Partition function of an Ising spin glass on a random cubic graph

Spins σ = ±1 on sites a to p have H = −ΣJσσ′ over 24 bonds.
J = 1: ag, ao, bn, cd, dp, ep, fo, hi, ko
J = −1: bj, cl, ek, hm, jn
J = 3: al, bi, cf, dh, ef, km
J = −3: gj, gl, im, np
Bound ln Z at kT = 4.

Bounds are rounded outwards (lower ones down, upper ones up), and the gaps between them come from the printed numbers.

As a trial state, keep only the tree al, ao, bi, bj, cd, cf, dh, ef, gj, gl, hm, im, jn, km, np. Correlations multiply along it, with t₁ = tanh(1/4) = 0.2449 and t₃ = tanh(3/4) = 0.6351, so the other bonds' J⟨σσ⟩ are: ag via l, −t₃²; bn via j, t₁²; cl via dhmibjg, t₁³t₃⁵; dp via hmibjn, −t₁³t₃⁴; ek via fcdhm, t₁²t₃⁴; ep via fcdhmibjn, −t₁⁴t₃⁶; fo via cdhmibjgla, −t₁⁴t₃⁷; hi via m, t₁t₃; ko via mibjgla, t₁²t₃⁶. Gibbs–Bogoliubov adds (t₁² + t₁t₃ − t₃² + t₁²t₃⁴ − t₁³t₃⁴ + t₁³t₃⁵ + t₁²t₃⁶ − t₁⁴t₃⁶ − t₁⁴t₃⁷)/T to 16 ln 2 + 10 ln cosh(3/4) + 5 ln cosh(1/4), so ln Z ≥ 13.783. Retuning the tree's correlations gives 13.817, with hm moving most, to −0.41.

If a random tree contains each bond with probability ρ, then H is the mean of tree models with couplings J/ρ, and convexity bounds ln Z from above. With the two trees
ag, ao, bi, bn, cd, cf, cl, dh, dp, ef, gl, hm, im, jn, km
al, bi, bj, cf, dh, ek, ep, fo, gj, gl, hi, im, km, ko, np
equally likely, ln Z ≤ 16 ln 2 + 7 ln cosh(1/2) + 2 ln cosh(3/2) + 6 ln cosh(3/4) ≤ 15.192. Weighting all spanning trees by Π|J| makes ρ = |J| times the effective resistance: it runs from about 0.35 on ag to about 0.85 on gj. The unrounded values give 15.050.

Any n sites can hold Σρ ≤ n − 1, and within that limit the best ρ evens out |J|/ρ. Taking the densest part each time, and then contracting it, gives ag, al, gl, with Σ|J| = 7 for two tree bonds; then bi, im, km, with Σ|J| = 9 for three tree bonds; then cf, ef, with Σ|J| = 6 for two tree bonds; then dh, with Σ|J| = 3 for one tree bond; then gj, with Σ|J| = 3 for one tree bond; then np, with Σ|J| = 3 for one tree bond; then the rest, with Σ|J| = 13 for five tree bonds. So ln Z ≤ 16 ln 2 + 2 ln cosh(7/8) + 8 ln cosh(3/4) + 5 ln cosh(13/20) ≤ 14.830, whatever the signs.

Splitting Z by the relative signs of some spins merges them into one, which feels the sum of their fields. Each line bounds one branch's ln Z with its own best ρ, after any constant ΣJσσ′/T among the merged spins.
a = g: field −3j + o; 1/4 + 15 ln 2 + 8 ln cosh(3/4) + 5 ln cosh(3/5) + ln cosh(1/4) ≤ 13.595
a = −g: field 3j + 6l + o; −1/4 + 15 ln 2 + ln cosh(3/2) + 8 ln cosh(3/4) + 5 ln cosh(13/20) ≤ 14.059
a = g = j: field −b − n + o; −1/2 + 14 ln 2 + 7 ln cosh(3/4) + 5 ln cosh(3/5) + ln cosh(1/4) ≤ 11.894
a = g = −j: field b + n + o; 1 + 14 ln 2 + 7 ln cosh(3/4) + 5 ln cosh(3/5) + ln cosh(1/4) ≤ 13.394
a = −g = j: field −b + 6l − n + o; 1/2 + 14 ln 2 + ln cosh(3/2) + 7 ln cosh(3/4) + 5 ln cosh(13/20) ≤ 13.857
a = −g = −j: field b + 6l + n + o; −1 + 14 ln 2 + ln cosh(3/2) + 7 ln cosh(3/4) + 5 ln cosh(13/20) ≤ 12.357
a = g = j = n: field o − 3p; −3/4 + 13 ln 2 + 7 ln cosh(3/4) + 4 ln cosh(9/16) + ln cosh(1/4) ≤ 10.702
a = g = j = −n: field −2b + o + 3p; −1/4 + 13 ln 2 + 7 ln cosh(3/4) + 4 ln cosh(11/16) + ln cosh(1/4) ≤ 11.479
a = g = −j = n: field 2b + o − 3p; 5/4 + 13 ln 2 + 7 ln cosh(3/4) + 4 ln cosh(11/16) + ln cosh(1/4) ≤ 12.979
a = g = −j = −n: field o + 3p; 3/4 + 13 ln 2 + 7 ln cosh(3/4) + 4 ln cosh(9/16) + ln cosh(1/4) ≤ 12.202
a = −g = j = n: field 6l + o − 3p; 1/4 + 13 ln 2 + ln cosh(3/2) + 7 ln cosh(3/4) + 4 ln cosh(5/8) ≤ 12.660
a = −g = j = −n: field −2b + 6l + o + 3p; 3/4 + 13 ln 2 + ln cosh(3/2) + 11 ln cosh(3/4) ≤ 13.458
a = −g = −j = n: field 2b + 6l + o − 3p; −3/4 + 13 ln 2 + ln cosh(3/2) + 11 ln cosh(3/4) ≤ 11.958
a = −g = −j = −n: field 6l + o + 3p; −5/4 + 13 ln 2 + ln cosh(3/2) + 7 ln cosh(3/4) + 4 ln cosh(5/8) ≤ 11.160
The table sums Z over these branches and those of further splits, giving each its own retuned tree for the lower bound. The spins are picked greedily for the upper bound, in an untimed search. Gaps are relative to ln Z − 16 ln 2, which by enumeration is 2.949.
spins merged | ln Z ≥ | ln Z ≤ | gap | time
ag | 13.840 | 14.547 | 24% | 0.2 s
agj | 13.842 | 14.547 | 24% | 0.3 s
agjn | 13.882 | 14.516 | 21% | 0.5 s
agjnp | 13.888 | 14.516 | 21% | 0.9 s
agjnpf | 13.945 | 14.496 | 19% | 1 s
agjnpfc | 13.963 | 14.280 | 11% | 2 s
agjnpfcl | 13.963 | 14.280 | 11% | 4 s

Of three rings of 3 bonds, agl is frustrated; of one ring of 4 bonds, that one is frustrated. Enumeration gives the levels −36 (×4), −34 (×12), −32 (×18), −30 (×44), … and ln Z = 14.039. Bethe's choice ρ = 1 gives 14.106. At other temperatures, without branching, ln Z is bounded as follows.
T | tree ≥ | exact | reweighted ≤
16 | 11.27 | 11.29 | 11.35
8 | 11.81 | 11.88 | 12.09
2 | 20.46 | 20.89 | 23.50
1 | 37.57 | 37.81 | 44.75